Ground-state bootstrap of a Fermi–Pasta–Ulam–Tsingou chain with fixed ends

On the whole of ℝ³, with ħ = 1, H = ½(p_x² + p_y² + p_z²) + V and
  V = 0.1[x³ + (y − x)³ + (z − y)³ − z³] + [x⁴ + (y − x)⁴ + (z − y)⁴ + z⁴].
Bound the ground energy E₀ on both sides.

Bounds, including derived ones, are rounded outwards (lower ones down, upper ones up). Widths, growth factors and percentages come from the printed numbers, and keep two significant digits.

Expanded, V = 2x⁴ − 4x³y + 6x²y² − 4xy³ + 2y⁴ − 4y³z + 6y²z² − 4yz³ + 2z⁴ + 0.3x²y − 0.3xy² + 0.3y²z − 0.3yz². The ground state is invariant under (x, y, z) → (−z, −y, −x). The partial derivatives of V are
  V_x = 8x³ − 12x²y + 12xy² − 4y³ + 0.6xy − 0.3y²
  V_y = −4x³ + 12x²y − 12xy² + 8y³ − 12y²z + 12yz² − 4z³ + 0.3x² − 0.6xy + 0.6yz − 0.3z²
  V_z = −4y³ + 12y²z − 12yz² + 8z³ + 0.3y² − 0.6yz
Stationarity, ⟨[H, O]⟩ = 0, gives
  O = xp_x: ⟨p_x²⟩ = 8⟨x⁴⟩ − 12⟨x³y⟩ + 12⟨x²y²⟩ − 4⟨xy³⟩ + 0.6⟨x²y⟩ − 0.3⟨xy²⟩
  O = yp_y: ⟨p_y²⟩ = −4⟨x³y⟩ + 12⟨x²y²⟩ − 12⟨xy³⟩ + 8⟨y⁴⟩ − 12⟨y³z⟩ + 12⟨y²z²⟩ − 4⟨yz³⟩ + 0.3⟨x²y⟩ − 0.6⟨xy²⟩ + 0.6⟨y²z⟩ − 0.3⟨yz²⟩
  O = p_x: 8⟨x³⟩ − 12⟨x²y⟩ + 12⟨xy²⟩ − 4⟨y³⟩ + 0.6⟨xy⟩ − 0.3⟨y²⟩ = 0
  O = xp_y − yp_x: −4⟨x⁴⟩ + 4⟨x³y⟩ − 4⟨xy³⟩ − 12⟨xy²z⟩ + 12⟨xyz²⟩ − 4⟨xz³⟩ + 4⟨y⁴⟩ + 0.3⟨x³⟩ − 0.6⟨x²y⟩ − 0.6⟨xy²⟩ + 0.6⟨xyz⟩ − 0.3⟨xz²⟩ + 0.3⟨y³⟩ = 0
  O = yp_z − zp_y: 4⟨x³z⟩ − 12⟨x²yz⟩ + 12⟨xy²z⟩ − 4⟨y⁴⟩ + 4⟨y³z⟩ − 4⟨yz³⟩ + 4⟨z⁴⟩ − 0.3⟨x²z⟩ + 0.6⟨xyz⟩ + 0.3⟨y³⟩ − 0.6⟨y²z⟩ − 0.6⟨yz²⟩ + 0.3⟨z³⟩ = 0
So E₀ = ⟨ε⟩, with ε = 6x⁴ − 12x³y + 18x²y² − 12xy³ + 6y⁴ − 12y³z + 18y²z² − 12yz³ + 6z⁴ + 0.75x²y − 0.75xy² + 0.75y²z − 0.75yz².

Every state has ⟨O†O⟩ ≥ 0, and the ground state also has ⟨O†[H, O]⟩ ≥ 0, as O cannot lower its energy. For O = ∂_x + W, with a polynomial W, these are ⟨P⟩ ≥ 0 and ⟨N⟩ ≥ 0, where
  P = xV_x + W² − W_x, N = ½V_xx − 2WV_x + 0.5|∇W|², and likewise in the other variables.

From below:
  O = ∂_x + 1.7x − 0.6y − 0.1z + 0.1xy: P₁ = 8x⁴ − 12x³y + 12.01x²y² − 4xy³ + 0.94x²y − 0.42xy² − 0.02xyz + 2.89x² − 2.04xy − 0.34xz + 0.36y² + 0.12yz + 0.01z² − 0.1y − 1.7
  O = ∂_y − 0.6x + 1.8y − 0.6z + 0.1x² − 0.1xy + 0.1yz − 0.1z²: P₂ = 0.01x⁴ − 4.02x³y + 12.01x²y² + 0.02x²yz − 0.02x²z² − 12xy³ − 0.02xy²z + 0.02xyz² + 8y⁴ − 12y³z + 12.01y²z² − 4.02yz³ + 0.01z⁴ − 0.12x³ + 0.78x²y − 0.12x²z − 0.96xy² + 0.12xz² + 0.96y²z − 0.78yz² + 0.12z³ + 0.36x² − 2.16xy + 0.72xz + 3.24y² − 2.16yz + 0.36z² + 0.1x − 0.1z − 1.8
  O = ∂_z − 0.1x − 0.6y + 1.7z − 0.1yz: P₃ = −4y³z + 12.01y²z² − 12yz³ + 8z⁴ + 0.02xyz + 0.42y²z − 0.94yz² + 0.01x² + 0.12xy − 0.34xz + 0.36y² − 2.04yz + 2.89z² + 0.1y − 1.7
  ε − 0.5P₁ − 0.5P₂ − 0.5P₃ = 1.995x⁴ − 3.99x³y + 5.99x²y² − 0.01x²yz + 0.01x²z² − 4xy³ + 0.01xy²z − 0.01xyz² + 2y⁴ − 4y³z + 5.99y²z² − 3.99yz³ + 1.995z⁴ + 0.06x³ − 0.11x²y + 0.06x²z − 0.06xy² − 0.06xz² + 0.06y²z + 0.11yz² − 0.06z³ − 1.63x² + 2.04xy − 0.02xz − 1.98y² + 2.04yz − 1.63z² − 0.05x + 0.05z + 2.6
This is 1.85 plus a sum of squares, whose exact Gram matrix has size 9.
Hence E₀ ≥ 1.85.

From above:
  O = ∂_x + 3.8x − 0.1y − 0.1z: N₄ = −60.8x⁴ + 92.8x³y + 1.6x³z − 93.6x²y² − 2.4x²yz + 32.8xy³ + 2.4xy²z − 0.8y⁴ − 0.8y³z − 4.56x²y + 2.4xy² + 0.12xyz − 0.06y³ − 0.06y²z + 12x² − 12xy + 6y² + 0.3y + 7.23
  O = ∂_y − 0.1x + 3.8y − 0.1z: N₅ = −0.8x⁴ + 32.8x³y − 0.8x³z − 93.6x²y² + 2.4x²yz + 92.8xy³ − 4.8xy²z + 2.4xyz² − 0.8xz³ − 60.8y⁴ + 92.8y³z − 93.6y²z² + 32.8yz³ − 0.8z⁴ + 0.06x³ − 2.4x²y + 0.06x²z + 4.56xy² − 0.06xz² − 4.56y²z + 2.4yz² − 0.06z³ + 6x² − 12xy + 12y² − 12yz + 6z² − 0.3x + 0.3z + 7.23
  O = ∂_z − 0.1x − 0.1y + 3.8z: N₆ = −0.8xy³ + 2.4xy²z − 2.4xyz² + 1.6xz³ − 0.8y⁴ + 32.8y³z − 93.6y²z² + 92.8yz³ − 60.8z⁴ + 0.06xy² − 0.12xyz + 0.06y³ − 2.4y²z + 4.56yz² + 6y² − 12yz + 12z² − 0.3y + 7.23
  −ε − 0.13N₄ − 0.13N₅ − 0.13N₆ = 2.008x⁴ − 4.328x³y − 0.104x³z + 6.336x²y² − 4.224xy³ − 0.104xz³ + 2.112y⁴ − 4.224y³z + 6.336y²z² − 4.328yz³ + 2.008z⁴ − 0.0078x³ + 0.1548x²y − 0.0078x²z − 0.1626xy² + 0.0078xz² + 0.1626y²z − 0.1548yz² + 0.0078z³ − 2.34x² + 3.12xy − 3.12y² + 3.12yz − 2.34z² + 0.039x − 0.039z − 2.8197
This is −4.5 plus a sum of squares, whose exact Gram matrix has size 9.
Hence E₀ ≤ 4.5.

Give weight 1 to x, y and z and weight 2 to each momentum. Both conditions, for all O up to a total weight, and stationarity, for products of two such O, form a semidefinite program in the moments. Its least and greatest ⟨H⟩ bound E₀, and its duals are checked exactly. The width between the bounds is relative to the zero-point energy, E₀ − min V ≈ 2.73.

constraints | free moments | lower | upper | width | seconds
⟨V⟩ with position moments only | 18 | −0.0001 | none | — | 0.02
weight 2, without ⟨O†[H, O]⟩ ≥ 0 | 16 | 1.93 | none | — | 0.02
weight 2 (13 operators) | 24 | 1.93 | 4.00 | 0.76 | 0.05
weight 3 (32 operators) | 68 | 2.7253 | 2.808 | 0.030 | 0.4
weight 4 (71 operators) | 135 | 2.731642 | 2.7328 | 4.2×10⁻⁴ | 6
weight 5 (140 operators) | 274 | 2.73168728 | 2.7316898 | 9.2×10⁻⁷ | 52

Trial states give E₀ ≤ 3.02 (Hartree product) and E₀ ≤ 2.73168756 (24 oscillator states a variable). The bootstrap's upper bound passes the first at weight 3.

With constraints left out at weight 3, each bound's distance from the opposite end of the best interval, [2.73168728, 2.73168756], grows by the factor in brackets:

restriction | lower | upper
momenta appear in no product | 2.715 (×2.6) | 3.73 (×13)
no O above weight 2 mixes three variables | 2.7247 (×1.1) | 2.808 (×1.0)
⟨O†O⟩ only without momenta | 0.85 (×290) | 3.77 (×14)
no O of weight 3 acts on x or z | 2.06 (×110) | 3.88 (×15)
no O of weight 3 acts on y | 2.38 (×55) | 3.43 (×9.2)

The same constraints bound other means. The further columns are uncertified.

mean of | certified at weight 3 | a loose optimum at weight 2, without ⟨O†[H, O]⟩ ≥ 0 | Hartree product state
x | [−0.007, 0.014] | 0.0033 | 0.0081
x² | [0.233, 0.247] | 0.34 | 0.20
y² | [0.248, 0.270] | 0.36 | 0.17
xy | [0.081, 0.094] | 0.13 | 0 within 10⁻⁴
xz | [0.032, 0.048] | 0.064 | 0 within 10⁻⁴
x⁴ | [0.1597, 0.1692] | 0.12 | 0.11
p_x² | [1.196, 1.236] | 0.84 | 1.28

O = 0.83x + y + 0.83z − 0.01x² + 0.01z² − 0.07x³ − 0.07z³ has zero mean, ⟨O[H, O]⟩ ≤ 1.1147 and ⟨O²⟩ ≥ 0.8405, so E₁ − E₀ ≤ 1.327 (diagonalization gives 1.265). The variance of x is at least 0.232, so the dipole sum rule makes its polarizability at least 4 × 0.232² ≥ 0.215. A Gaussian with variances 0.19, 0.17 and 0.19, centred at (0.01, 0, −0.01), gives E₀ ≤ 3.045, above the best upper bound by 11% of the zero-point energy.